The total spin of the ground state of a Heisenberg magnet on a graph of six sites and seven bonds

Site i has spin sᵢ and spin vector Sᵢ (ħ = 1). How large can the total spin of a ground state be, and how much does a larger spin cost?
  (a) H = S₁·S₂ + S₁·S₃ + S₁·S₄ + S₂·S₅ + S₃·S₅ + S₄·S₅ + S₅·S₆, with spin 1 on site 1; 1/2 on sites 2, 3, 4, 5 and 6
  (b) H = S₁·S₂ + S₁·S₃ + S₁·S₄ + S₂·S₅ + S₃·S₅ + S₄·S₅ + S₅·S₆, with all spins 1

(a) First take the state with
  S₂ + S₃ + S₄ (spin 3/2) and S₁ + S₅ (spin 3/2) coupled to spin 0, with scalar product −15/4
  S₆ᶻ = 1/2
In a group of sites at its largest spin p, Sᵢ acts as sᵢ/p times the group's spin, and an inner bond gives sᵢsⱼ. A bond between separate factors of the state gives ⟨Sᵢᶻ⟩⟨Sⱼᶻ⟩. This gives ⟨H⟩ = −5/6 − 5/6 − 5/6 − 5/12 − 5/12 − 5/12 = −15/4 = −3.75.

If the spins of two groups of sites add up to p ≥ q, the scalar product of their spin vectors is at least −q(p + 1). Two groups of sites whose spins add up to p and q have, at total spin S, a scalar product of at least [S(S+1) − p(p+1) − q(q+1)]/2. When a block's field μ equals one of its allowed values of S, S(S+1)/2 − μS is least there. A multiplet of spin 3/2 or more has a member with Σᵢ Sᵢᶻ ≥ 3/2. On it, write H as the sum of the left sides in
  (3/5)(−S₆ᶻ) ≥ −3/10
  (3/5)[S₅·S₆ − (S₅ + S₆)ᶻ] ≥ (3/5)[(2 − 2·(3/4))/2 − 1] = −9/20
  (2/5)[S₁·(S₂ + S₃ + S₄) − (3/2)(S₁ + S₂ + S₃ + S₄)ᶻ] ≥ (2/5)[(15/4 − 2 − 15/4)/2 − 9/4] = −13/10
  (2/5)S₅·(S₂ + S₃ + S₄ + S₆) ≥ −(2/5)·(1/2)·3 = −3/5
  (3/5)[(S₁ + S₅)·(S₂ + S₃ + S₄) − (S₁ + S₂ + S₃ + S₄ + S₅)ᶻ] ≥ (3/5)[(2 − 2·(15/4))/2 − 1] = −9/4
  (6/5)Σᵢ Sᵢᶻ ≥ 9/5
The shared terms add up: −3/5 − 3/5 + 6/5 = 0 for S₆ᶻ, S₅ᶻ; 3/5 + 2/5 = 1 for S₅·S₆; 2/5 + 3/5 = 1 for S₁·S₂, S₁·S₃, S₁·S₄, S₂·S₅, S₃·S₅, S₄·S₅; −(2/5)·(3/2) − 3/5 + 6/5 = 0 for S₁ᶻ, S₂ᶻ, S₃ᶻ, S₄ᶻ. So its energy is at least −31/10 = −3.1.

Every ground state therefore has spin 1/2, and reaching spin 3/2 costs at least −31/10 + 15/4 = 0.65. Numerically (uncertified) the two energies are −3.922 and −2.765, so that is 56% of the true cost.

(b) First take the state with
  S₂ + S₃ + S₄ + S₆ (spin 4) and S₁ + S₅ (spin 2) coupled to spin 2 up, with scalar product −10 and ⟨S₁ᶻ⟩ = ⟨S₅ᶻ⟩ = −2/3, ⟨S₂ᶻ⟩ = ⟨S₃ᶻ⟩ = ⟨S₄ᶻ⟩ = ⟨S₆ᶻ⟩ = 5/6
The moments follow from a rule: if spins p and q are coupled to total spin S with Sᶻ = S, the first has the mean z component [S(S+1) + p(p+1) − q(q+1)]/(2S + 2). This gives ⟨H⟩ = −5/4 − 5/4 − 5/4 − 5/4 − 5/4 − 5/4 − 5/4 = −35/4 = −8.75.

A multiplet of spin 3 or more has a member with Σᵢ Sᵢᶻ ≥ 3. On it, write H as the sum of the left sides in
  −S₆ᶻ ≥ −1
  (1/4)[S₁·(S₂ + S₃) − 2(S₁ + S₂ + S₃)ᶻ] ≥ (1/4)[(6 − 2 − 6)/2 − 4] = −5/4
  (1/4)[S₁·(S₂ + S₄) − 2(S₁ + S₂ + S₄)ᶻ] ≥ −5/4
  (1/4)[S₁·(S₃ + S₄) − 2(S₁ + S₃ + S₄)ᶻ] ≥ −5/4
  (1/4)[S₅·(S₂ + S₆) − 2(S₂ + S₅ + S₆)ᶻ] ≥ −5/4
  (1/4)[S₅·(S₃ + S₆) − 2(S₃ + S₅ + S₆)ᶻ] ≥ −5/4
  (1/4)[S₅·(S₄ + S₆) − 2(S₄ + S₅ + S₆)ᶻ] ≥ −5/4
  (1/4)S₅·(S₂ + S₃ + S₄ + S₆) ≥ −(1/4)·1·5 = −5/4
  (1/2)[(S₁ + S₅)·(S₂ + S₃ + S₄) − 2(S₁ + S₂ + S₃ + S₄ + S₅)ᶻ] ≥ (1/2)[(6 − 6 − 12)/2 − 4] = −5
  (5/2)Σᵢ Sᵢᶻ ≥ 15/2
Here −1 − (1/4)·2 − (1/4)·2 − (1/4)·2 + 5/2 = 0 for S₆ᶻ; 1/4 + 1/4 + 1/2 = 1 for S₁·S₂, S₁·S₃, S₁·S₄, S₂·S₅, S₃·S₅, S₄·S₅; −(1/4)·2 − (1/4)·2 − (1/4)·2 − (1/2)·2 + 5/2 = 0 for S₁ᶻ, S₂ᶻ, S₃ᶻ, S₄ᶻ, S₅ᶻ; 1/4 + 1/4 + 1/4 + 1/4 = 1 for S₅·S₆. So its energy is at least −29/4 = −7.25.

Every ground state therefore has spin at most 2, and reaching spin 3 costs at least −29/4 + 35/4 = 3/2 = 1.5. Numerically the two energies are −8.932 and −6.457, so that is 61% of the true cost.